Free energy of the four-level solid-on-solid model on the simple cubic lattice

The infinite simple cubic lattice has a site at each integer (x,y,z). Bonds join sites that differ by (1,0,0), (0,1,0) or (0,0,1). Each site has a height h = 0 to 3, with steps gᵢⱼ = |hᵢ − hⱼ|, and eᵢ is 1 at either wall (h = 0 or 3) and 0 between them. The Boltzmann weight has a factor (5/6)^gᵢⱼ for each bond and 2^eᵢ for each site. Z sums these weights on a box of N sites with free boundaries. Bound p = lim (ln Z)/N, which is −βf per site.

Bounds are rounded outwards (lower ones down, upper ones up). Gaps and percentages come from the printed numbers, unless stated otherwise.

Give the states 0, 1, 2, 3 independent probabilities (5/18, 2/9, 2/9, 5/18) on every site. By Gibbs–Bogoliubov, p is at least any state's entropy plus its mean log weight, here 1.3801 + (211/54) ln(5/6) + (5/9) ln 2, so p ≥ 1.0527.

Order the sites by z, then y, then x, and write the weight as a product of one factor W per site, which depends on that site and on a few earlier ones, its shield. Summing over the last site turns its W into a number R(shield), and so on backwards, so each site multiplies Z by between min R and max R. Moving a positive factor from some sites in one W to their translates in another leaves p unchanged, and can make R more even. Site 0 is the origin, and its shield is the first k of 1, 2, … = (−1,0,0), (0,−1,0), (0,0,−1), (1,−1,0), (0,1,−1), (1,0,−1), (1,1,−1). Shield states are listed up to reflecting the heights.

With nothing moved, only the sites that interact with site 0 matter.
W = (5/6)^(g₀₁ + g₀₂ + g₀₃) · 2^e₀. The 32 sums run from R(003) = 1.157 + 0.482 + 0.402 + 0.670 = 2.711 to R(111) = 1.157 + 1 + 0.579 + 0.670 = 3.406.
Hence, rounding outwards, 2.711 ≤ e^p ≤ 3.406, and 0.997 ≤ p ≤ 1.226.

At k = 3, move factors from 2 to 0.
W = (5/6)^(g₀₁ + g₀₂ + g₀₃) · 2^e₀ · (17/18)^(e₀ − e₂). The 32 sums run from R(013) = 0.911 + 0.579 + 0.482 + 0.759 = 2.731 to R(000) = 2.0000 + 0.6127 + 0.3546 + 0.3876 ≈ 3.355.
Hence, rounding outwards, 2.730 ≤ e^p ≤ 3.355, and 1.004 ≤ p ≤ 1.211.

Next, arbitrary moved factors are optimized for each side separately, the lower one by a local search. The upper bound is then the Markov entropy decomposition, which replaces the entropy per site by that of a site given its shield. Gaps are relative to Δ = p − 1.0492, the gain over uniformly random states, which is 0.0593 at the midpoint of the best bounds.
k | shield states | p ≥ | p ≤ | gap/Δ | time
3 | 32 | 1.057 | 1.206 | 251% | 0.1 s
4 | 128 | 1.062 | 1.166 | 175% | 0.2 s
5 | 512 | 1.069 | 1.156 | 147% | 0.6 s
6 | 2,048 | 1.088 | 1.131 | 73% | 2 s
7 | 8,192 | 1.089 | 1.128 | 66% | 21 s

Adding (1,0,−1) at k = 6 divides the gap by 2.0, while adding (1,1,−1) at k = 7 removes 9.3% of it. The Bethe approximation, 1.1012, is not excluded by the bounds. At k = 5, the upper bound is 1.226 with nothing moved, 1.206 with one-site factors and 1.156 with pairs, as with all factors. Leaving one site that doesn't interact with site 0 out of the k = 5 shield raises the unrounded upper bound by these shares of Δ: (1,−1,0) 17%, (0,1,−1) 17%.

The local distribution that attains the k = 7 upper bound has, uncertified, ⟨gᵢⱼ⟩ = 0.990 and ⟨eᵢ⟩ = 0.622, against 1.302 and 0.556 in the product state. With the weight 2^(eᵢ) changed to w^(eᵢ), w = 4/3 gives p ≤ 0.907 and w = 3 gives p ≤ 1.408. As p is convex in ln w, with slope ⟨eᵢ⟩, chords to p ≥ 1.089 prove 0.44 ≤ ⟨eᵢ⟩ ≤ 0.79, averaged over sites.